Temple and Lehmann bounds for the arctan-regularized Coulomb potential in the s wave

In the continuum in three dimensions, H = −½∇² + V(r) in atomic units, with V(r) = −arctan(r)/r. Bound the lowest level E with ℓ = 0, using N-term polynomials in r times r e^(−0.5r) or in r² times r e^(−0.1r²) as reduced radial functions. Errors are relative to the binding energy.

Bounds are rounded outwards (lower ones down, upper ones up), and Temple's parameter ρ is rounded down. Errors and the gap come from the printed numbers.

Temple's bound, E ≥ ⟨H⟩ − σ²/(ρ − ⟨H⟩) with σ² = ⟨H²⟩ − ⟨H⟩², follows from (H − E)(H − ρ) ≥ 0. It needs a ρ above ⟨H⟩ and no higher than the rest of this sector's spectrum. Interval arithmetic shows V ≥ −0.0668 − 1.06/r. That Coulomb potential, a constant plus ½[−b/r] with b = 2.12, adds ½[−b²/(2n + 2)²] to that constant for n nodes. It therefore has its second level at −0.0668 + ½[−(2.12/4)²] ≈ −0.2073, so take ρ = −0.21. For reference, node counting gives −0.36858601 < E < −0.36858600. The tables give the N-term Ritz upper bound, that state's variance and Temple bound, and Lehmann's lower bound. Brackets give errors from the middle of the node count's interval.

For u = r e^(−0.5r), Hu/u = 0.5/r − 0.125 − arctan(r)/r. ⟨1/r⟩ = 1/2 = 0.5 and ⟨arctan(r)/r⟩ ≈ 0.482414, so ⟨H⟩ ≈ −0.357414. The square is 0.25/r² − 0.125/r + 0.015625 + arctan²(r)/r² − arctan(r)/r² + 0.25 arctan(r)/r, so ⟨H²⟩ ≈ 0.125000 − 0.062500 + 0.015625 + 0.267531 − 0.310725 + 0.120603 ≈ 0.15553 and σ² ≈ 0.02779. Temple subtracts 0.02779/0.1474 ≈ 0.1885.
With u normalized and ru added, the matrices of 1, H and H² are S ≈ [[1, 3], [3, 12]], H ≈ [[−0.357414, −1.0291], [−1.0291, −3.29062]] and G ≈ [[0.155534, 0.312549], [0.312549, 1.17579]]. From the unrounded entries, Ritz's equation is λ² + 0.468323λ + 0.0390201 ≈ 0. Lehmann's bound, the best Temple bound in the span, is the root below ρ of det(G − ρH − λ(H − ρS)), here λ² − 1.23678λ − 0.650384 ≈ 0.
N | Ritz | its σ² | its Temple bound | Lehmann
1 | −0.3574 (3.0%) | 0.02779 | −0.546 (48%) | −0.546 (48%)
2 | −0.3599 (2.4%) | 0.0444 | −0.657 (78%) | −0.398 (8.0%)
3 | −0.3641 (1.2%) | 0.0185 | −0.485 (32%) | −0.384 (4.2%)
4 | −0.3674 (0.32%) | 0.00406 | −0.394 (6.9%) | −0.3728 (1.1%)
6 | −0.368562 (0.0065%) | 0.000116 | −0.36930 (0.19%) | −0.36912 (0.14%)
8 | −0.3685798 (0.0017%) | 0.000270 | −0.3703 (0.47%) | −0.36899 (0.11%)
At N = 8 (1.0 s), the Ritz state's innermost 1% of probability carries 94% of σ², and its outermost 1% carries under 1%. The node count's ρ = −0.155 would take Lehmann's bound to −0.36879 (0.055%).

For u = r e^(−0.1r²), Hu/u = 0.3 − 0.02r² − arctan(r)/r. ⟨r²⟩ = 7.5 and ⟨arctan(r)/r⟩ ≈ 0.5103087, so ⟨H⟩ ≈ −0.3603087. The square is 0.09 − 0.012r² + 0.0004r⁴ + arctan²(r)/r² − 0.6 arctan(r)/r + 0.04r arctan(r), so ⟨H²⟩ ≈ 0.090000 − 0.090000 + 0.037500 + 0.283294 − 0.306185 + 0.121649 ≈ 0.136258 and σ² ≈ 0.006436. Temple subtracts 0.006436/0.1503 ≈ 0.04282.
Adding r²u gives S ≈ [[1, 7.5], [7.5, 93.75]], H ≈ [[−0.360309, −2.66623], [−2.66623, −22.1102]] and G ≈ [[0.136258, 1.01445], [1.01445, 8.34467]]. From the unrounded entries, Ritz's equation is λ² + 0.423882λ + 0.0228713 ≈ 0. Lehmann's is λ² + 0.349417λ − 0.0213925 ≈ 0.
N | Ritz | its σ² | its Temple bound | Lehmann
1 | −0.3603 (2.2%) | 0.00644 | −0.404 (9.6%) | −0.404 (9.6%)
2 | −0.3604 (2.2%) | 0.00635 | −0.403 (9.3%) | −0.403 (9.3%)
3 | −0.36727 (0.36%) | 0.00216 | −0.382 (3.6%) | −0.380 (3.1%)
4 | −0.3675 (0.29%) | 0.00178 | −0.379 (2.8%) | −0.3778 (2.5%)
6 | −0.36833 (0.069%) | 0.000646 | −0.3725 (1.1%) | −0.3721 (0.95%)
8 | −0.368509 (0.021%) | 0.000275 | −0.3703 (0.47%) | −0.3702 (0.44%)
At N = 8 (1.0 s), the Ritz state's innermost 1% of probability carries 23% of σ², and its outermost 1% carries 7%.

With ρ = −0.21, the tables give at best −0.36899 ≤ E ≤ −0.3685798, a gap of 0.11%.